An off-centre donor in a parabolic well

The confinement has ω_z = 0.5. In effective atomic units and without spin, H = ½p² + 0.125(z − 4)² − 1/r. Enclose E, the second level with L_z = m = 0, in the 3D continuum.

Bounds, including intermediate ones, are rounded outwards (lower ones down, upper ones up), and each ε up to which W ≥ 0 is proved is rounded down. Gaps and percentages come from the printed numbers.

Expanded, H = H₀ − 1/r with H₀ = ½p² + 0.125z² − z + 2. Its spectrum in the sector starts at E₀ = 0.5·0.5 = 0.25.

Dropping the harmonic terms leaves the Coulomb level n = 2, so E ≥ −1/8. Giving 0.36p² to the attraction puts its level n = 2 at −0.125/0.72. Then H₀ − 0.36p² starts at 0.25·√0.28 ≥ 0.13228. Together, E ≥ −0.04134.

To prove E ≥ ε, show that H − ε has at most one negative eigenvalue. For a share t of the kinetic energy, write H − ε = [t(p² + λ²)/2 − 1/r] + W. The bracket is diagonal in the Sturmians, which are Coulomb functions with the common exponent λ and ⟨1/r⟩ = 1. Its entries are tλn − 1, with n = radial nodes + ℓ + 1, so only the first few are negative. If W ≥ 0, then W ≥ WP(PWP)⁻¹PW for any projector P (Aronszajn), and with P on a few Sturmians that leaves a finite matrix.

Now P takes all Sturmians with n ≤ N. The upper bound is Rayleigh–Ritz's in the same shells, with its own λ, and both are checked in interval arithmetic.
N | functions | λ | t | lower | upper | gap/binding | seconds, given λ
2 | 3 | 0.8 | 0.53 | 0.00 | 1.8 | 25 | 0.01
3 | 6 | 0.95 | 0.35 | 0.04 | 1.00 | 13 | 0.01
5 | 15 | 0.95 | 0.23 | 0.115 | 0.43 | 4.4 | 0.03
7 | 28 | 0.8 | 0.25 | 0.136 | 0.32 | 2.5 | 0.02
10 | 55 | 1 | 0.152 | 0.152 | 0.225 | 1.0 | 0.03
14 | 105 | 1.2 | 0.097 | 0.166 | 0.195 | 0.40 | 0.05
20 | 210 | 1.2 | 0.091 | 0.1715 | 0.1823 | 0.15 | 0.1
28 | 406 | 2 | 0.035 | 0.1755 | 0.1784 | 0.040 | 0.4
36 | 666 | 2 | 0.034 | 0.17732 | 0.17784 | 0.0072 | 1
The binding energy obeys 0.07216 ≤ E₀ − E ≤ 0.07268, and relative gaps use its lower end. The earlier lower bounds fall short of the best upper one by 420% (free atom) and 304% (shared kinetic energy).

Keeping only the lowest angular momenta, at N = 20 and the same λ, with t searched afresh:
max ℓ | its weight in ψ at N = 36 (uncertified) | lower | upper
0 | 0.2159 | 0.00 | 2.5
1 | 0.1236 | 0.05 | 0.82
2 | 0.1037 | 0.080 | 0.55
3 | 0.2116 | 0.096 | 0.51
4 | 0.0324 | 0.128 | 0.36

At N = 20 and λ = 1.2, a small t leaves more Sturmians with tλn < 1, and a large t makes W ≥ 0 fail sooner:
t | 1/(tλ) | W ≥ 0 is proved up to ε = | lower
0.009 | 92.6 | 0.24239 | none found
0.02 | 41.7 | 0.23308 | none found
0.05 | 16.7 | 0.20766 | 0.02
0.091 | 9.16 | 0.17283 | 0.1715
0.18 | 4.63 | 0.09678 | 0.0967

The best Ritz function's moments (uncertified) are ⟨1/r⟩ ≈ 0.111, ⟨x² + y²⟩ ≈ 108, ⟨z²⟩ ≈ 16.7 and ⟨z⟩ ≈ 3.96.

Other levels, bounded the same way:
sector | level | lower | upper | level − E ≥ | ≤
m = 1 | 1 | 0.15096 | 0.15121 | −0.02688 | −0.02611
m = 0 | 1 | 0.082151 | 0.082155 | −0.095689 | −0.095165

Varying the offset, which leaves E₀ the same:
offset | binding at least | at most
0.4 | 0.146840 | 0.146855
2.4 | 0.10445 | 0.10469
4 | 0.07216 | 0.07268